Energy bounds for the spin-1 XX–Ising chain with bronze-mean bonds

An infinite chain has spins Sₙ of length 1 (ħ = 1). A bond of type A adds 0.5 (SˣₙSˣₙ₊₁ + SʸₙSʸₙ₊₁) to H, and one of type B adds SᶻₙSᶻₙ₊₁. The letters are those of the infinite word that A → AAAB, B → A generates. Bound the ground-state energy per site, e.

Bounds are rounded outwards (lower ones down, upper ones up). Gaps come from the printed bounds.

The word begins AAABAAABAAABAAAABAAABAAA. The letter counts transform by [[3, 1], [1, 0]], with leading eigenvalue (3 + √13)/2, so A and B have frequencies (1 + √13)/6 and (5 − √13)/6. Counting longer words in the substituted ones gives theirs likewise. Share each term equally among the windows of three spins that hold it. H is the sum of the windows' operators, so e is at least the mean of their lowest levels.

bonds | frequency | operator | lowest level
AA | (−2 + √13)/3 | 0.25 (Sˣ₁Sˣ₂ + Sʸ₁Sʸ₂) + 0.25 (Sˣ₂Sˣ₃ + Sʸ₂Sʸ₃) | −√6/4 ≈ −0.6124
AB | (5 − √13)/6 | 0.25 (Sˣ₁Sˣ₂ + Sʸ₁Sʸ₂) + 0.5 Sᶻ₂Sᶻ₃ | −√6/4 ≈ −0.6124
BA | (5 − √13)/6 | 0.5 Sᶻ₁Sᶻ₂ + 0.25 (Sˣ₂Sˣ₃ + Sʸ₂Sʸ₃) | −√6/4 ≈ −0.6124

So e ≥ −0.6124.

On four spins equal shares give −0.5933. Shares may depend on the word, if they still add up along the chain. These optimized and rounded ones do better:

bonds | frequency | operator | lowest level
AAA | (−3 + √13)/2 | 0.08 (Sˣ₁Sˣ₂ + Sʸ₁Sʸ₂) + 0.34 (Sˣ₂Sˣ₃ + Sʸ₂Sʸ₃) + 0.08 (Sˣ₃Sˣ₄ + Sʸ₃Sʸ₄) | −0.5976
AAB | (5 − √13)/6 | 0.08 (Sˣ₁Sˣ₂ + Sʸ₁Sʸ₂) + 0.08 (Sˣ₂Sˣ₃ + Sʸ₂Sʸ₃) + 0.04 Sᶻ₃Sᶻ₄ | −0.2024
ABA | (5 − √13)/6 | 0.34 (Sˣ₁Sˣ₂ + Sʸ₁Sʸ₂) + 0.92 Sᶻ₂Sᶻ₃ + 0.34 (Sˣ₃Sˣ₄ + Sʸ₃Sʸ₄) | −1.2298
BAA | (5 − √13)/6 | 0.04 Sᶻ₁Sᶻ₂ + 0.08 (Sˣ₂Sˣ₃ + Sʸ₂Sʸ₃) + 0.08 (Sˣ₃Sˣ₄ + Sʸ₃Sʸ₄) | −0.2024

So e ≥ −0.5609.

On five spins equal shares give −0.5656. These optimized and rounded ones do better:

bonds | frequency | operator | lowest level
AAAA | (−7 + 2√13)/3 | 0.25 (Sˣ₂Sˣ₃ + Sʸ₂Sʸ₃) + 0.25 (Sˣ₃Sˣ₄ + Sʸ₃Sʸ₄) | −√6/4 ≈ −0.6124
AAAB | (5 − √13)/6 | 0 | 0
AABA | (5 − √13)/6 | 0.25 (Sˣ₁Sˣ₂ + Sʸ₁Sʸ₂) + 0.35 (Sˣ₂Sˣ₃ + Sʸ₂Sʸ₃) + 0.5 Sᶻ₃Sᶻ₄ + 0.15 (Sˣ₄Sˣ₅ + Sʸ₄Sʸ₅) | −1.0539
ABAA | (5 − √13)/6 | 0.15 (Sˣ₁Sˣ₂ + Sʸ₁Sʸ₂) + 0.5 Sᶻ₂Sᶻ₃ + 0.35 (Sˣ₃Sˣ₄ + Sʸ₃Sʸ₄) + 0.25 (Sˣ₄Sˣ₅ + Sʸ₄Sʸ₅) | −1.0539
BAAA | (5 − √13)/6 | 0 | 0

So e ≥ −0.5330.

From above, cut the chain into blocks in symmetrized ground states, so that cut bonds average to zero. For example, open blocks have ground energies −0.707 for A, −1.000 for B, −1.787 for AAA, −1.855 for AAB and −1.618 for ABA. Optimized cuts give e ≤ −0.396 for blocks of up to 2 spins, −0.457 for 4, −0.477 for 6, −0.487 for 8 and −0.492 for 10. With up to six, the main blocks are BAAAB (28% of the spins), AABAA (28%) and BAAA (18%). After 6 substitutions A and B become blocks of 1549 and 469 spins that tile the chain with the frequencies of A and B. On them, matrix-product states of bond dimension 16 have energies of at most −799.28 and −241.71, so the mean energy over the mean length gives e ≤ −0.5159.

In the optimized lower bounds below, each window may pass to the next any operator on their common spins, which can beat the shares printed above. A gap is the distance to −0.5159, as a fraction of |e| ≈ 0.5159.

spins | words | equal shares | gap | optimized | gap | time
3 | 3 | −0.6124 | 19% | −0.592 | 15% | 0.3 s
4 | 4 | −0.5933 | 15% | −0.536 | 3.9% | 0.9 s
5 | 5 | −0.5656 | 9.6% | −0.5235 | 1.5% | 7 s

Hence −0.5235 ≤ e ≤ −0.5159. The lower bound comes from the optimized windows of five spins in this table, by a separate certificate that is not printed.